4-state Potts model on the rectangular lattice, with J₁, J₂, J₃, J₄ and J₅

The infinite rectangular lattice consists of the integer points (x, y), with metric R² = x² + 2y². Each site has one of 4 colours s, and H = Σ J δ(sᵢ, sⱼ), counting each pair once, with couplings labelled by symmetry class.

class | R² | example | pairs per site
1 | 1 | (0,0) to (1,0) | 1
2 | 2 | (0,0) to (0,1) | 1
3 | 3 | (0,0) to (1,1) | 2
4 | 4 | (0,0) to (2,0) | 1
5 | 6 | (0,0) to (2,1) | 2

Bound the ground-state energy per site, E₀, for (J₁, J₂, J₃, J₄, J₅) = (−12, −4, −1, 6, 6), (−6, −3, −1, 2, −1) and (4, 1, 1, 1, 1).

With spatial averages P = ⟨δ(sᵢ, sⱼ)⟩, the energy per site is E = J₁P₁ + J₂P₂ + 2J₃P₃ + J₄P₄ + 2J₅P₅. An inequality that holds in every state of a small cluster can be averaged over all the cluster's symmetry images. That makes it a linear constraint on these moments in any configuration, periodic or not. Below, a, b, c, … are the values on a cluster's sites, in order, and brackets give the classes of their pairs. Each step adds a constraint that the last optimum violates, and minimizes E again. The steps were picked from a wider search, with the final certificate known.

For (−12, −4, −1, 6, 6), E = −12P₁ − 4P₂ − 2P₃ + 6P₄ + 12P₅. Term by term, E ≥ −18 at the moments (P₁, P₂, P₃, P₄, P₅) = (1, 1, 1, 0, 0).
On the straight row a (0,0), b (1,0), c (2,0) [ab, bc in class 1; ac in 4], weights 1, −1, 1 give ⟨Σ N²⟩ = 3 − 4P₁ + 2P₄ ≥ 1, or L₁ = 1 − 2P₁ + P₄ ≥ 0. Here N is the total weight of the sites of one colour, and 4 integers with a given sum have the least Σ N² when as equal as possible. It was −1 at the last optimum; now linear programming gives E ≥ −12 at (1, 1, 1, 1, 0).
On the triangle a (0,0), b (1,0), c (2,1) [ab in 1; bc in 3; ac in 5], weights 1, −1, 1 give ⟨Σ N²⟩ = 3 − 2P₁ − 2P₃ + 2P₅ ≥ 1, or L₂ = 1 − P₁ − P₃ + P₅ ≥ 0. It was −1; now E ≥ −11 at (1/2, 1, 1/2, 0, 0).
The certificate is E + 11 = 5L₁ + 2L₂ + 4(1 − P₂) + P₄ + 10P₅, in which no term is negative. From above, a search of periodic cells suggests colour 1 where x ≡ 0, 1 mod 4; otherwise colour 2 (4-site cell). Per cell 2 of 4, 4 of 4, 4 of 8, 0 of 4 and 0 of 8 pairs are alike, which matches the optimum, so E₀ = −11.
Relative to the ordering energy (a uniformly random configuration’s energy minus this one’s), 11, the gap went 64%, 9.1%, 0, and dropping one constraint reopens it to 45% (L₁) or 9.1% (L₂). For general couplings the multipliers are (2J₃ − J₁)/2 on L₁, −2J₃ on L₂, −J₂ on (1 − P₂), (J₁ − 2J₃ + 2J₄)/2 on P₄ and 2J₃ + 2J₅ on P₅. Varying J₂ alone, the proof holds for J₂ ≤ 0.

For (−6, −3, −1, 2, −1), E = −6P₁ − 3P₂ − 2P₃ + 2P₄ − 2P₅. With L₁ and L₂, E ≥ −11 at (1, 1, 1, 1, 1).
The certificate is E + 11 = 2L₁ + 2(1 − P₁) + 3(1 − P₂) + 2(1 − P₃) + 2(1 − P₅). Take colour 1 everywhere. Per cell 1 of 1, 1 of 1, 2 of 2, 1 of 1 and 2 of 2 pairs are alike, which matches the optimum, so E₀ = −11.
Relative to the ordering energy, −11/4 + 11 = 33/4, dropping one constraint reopens the gap to 24% (L₁). As P₄ = 1 + L₁ − 2(1 − P₁), and P₄ ≤ 1 always, any configuration within ε of E₀ has 1 − ε ≤ P₄ ≤ 1.

For (4, 1, 1, 1, 1), E = 4P₁ + P₂ + 2P₃ + P₄ + 2P₅. With L₁ and L₂, E ≥ 0 at (0, 0, 0, 0, 0).
On a (0,0), b (1,0), c (2,0), d (0,1), e (2,1) [ab, bc in 1; ad, ce in 2; bd, be in 3; ac, de in 4; ae, cd in 5], unit weights give ⟨Σ N²⟩ = 5 + 4P₁ + 4P₂ + 4P₃ + 4P₄ + 4P₅ ≥ 4+1+1+1, or L₃ = −1 + 2P₁ + 2P₂ + 2P₃ + 2P₄ + 2P₅ ≥ 0. It was −1; now E ≥ 1/2 at (0, 0, 0, 1/2, 0).
On a (0,0), b (1,0), c (2,0), d (0,1), e (1,1), f (2,1) [ab, bc, de, ef in 1; ad, be, cf in 2; ae, bd, bf, ce in 3; ac, df in 4; af, cd in 5], unit weights give ⟨Σ N²⟩ = 6 + 8P₁ + 6P₂ + 8P₃ + 4P₄ + 4P₅ ≥ 4+4+1+1, or L₄ = −2 + 4P₁ + 3P₂ + 4P₃ + 2P₄ + 2P₅ ≥ 0. It was −1; now E ≥ 2/3 at (0, 2/3, 0, 0, 0).
The certificate is E − 2/3 = (1/3)L₄ + (8/3)P₁ + (2/3)P₃ + (1/3)P₄ + (4/3)P₅. Take colour 1 where 2x + 3y ≡ 0 mod 6; colour 2 for 3; colour 3 for 1, 4; otherwise colour 4 (6-site cell). Per cell 0 of 6, 4 of 6, 0 of 12, 0 of 6 and 0 of 12 pairs are alike, which matches the optimum, so E₀ = 2/3.
Relative to the ordering energy, 5/2 − 2/3 = 11/6, the gap went 36%, 9.1%, 0, and dropping one constraint reopens it to 9.1% (L₄). The simpler choice of colour 1 where 2x + y ≡ 0 mod 4; colour 2 for 1; colour 3 for 3; otherwise colour 4 (4-site cell) has moments (0, 0, 0, 1, 0), so the certificate's nonzero term is P₄ = 1, and it lies (1/3)·1 = 1/3 above the lower bound.

The searches whose results were kept took 0.2 s.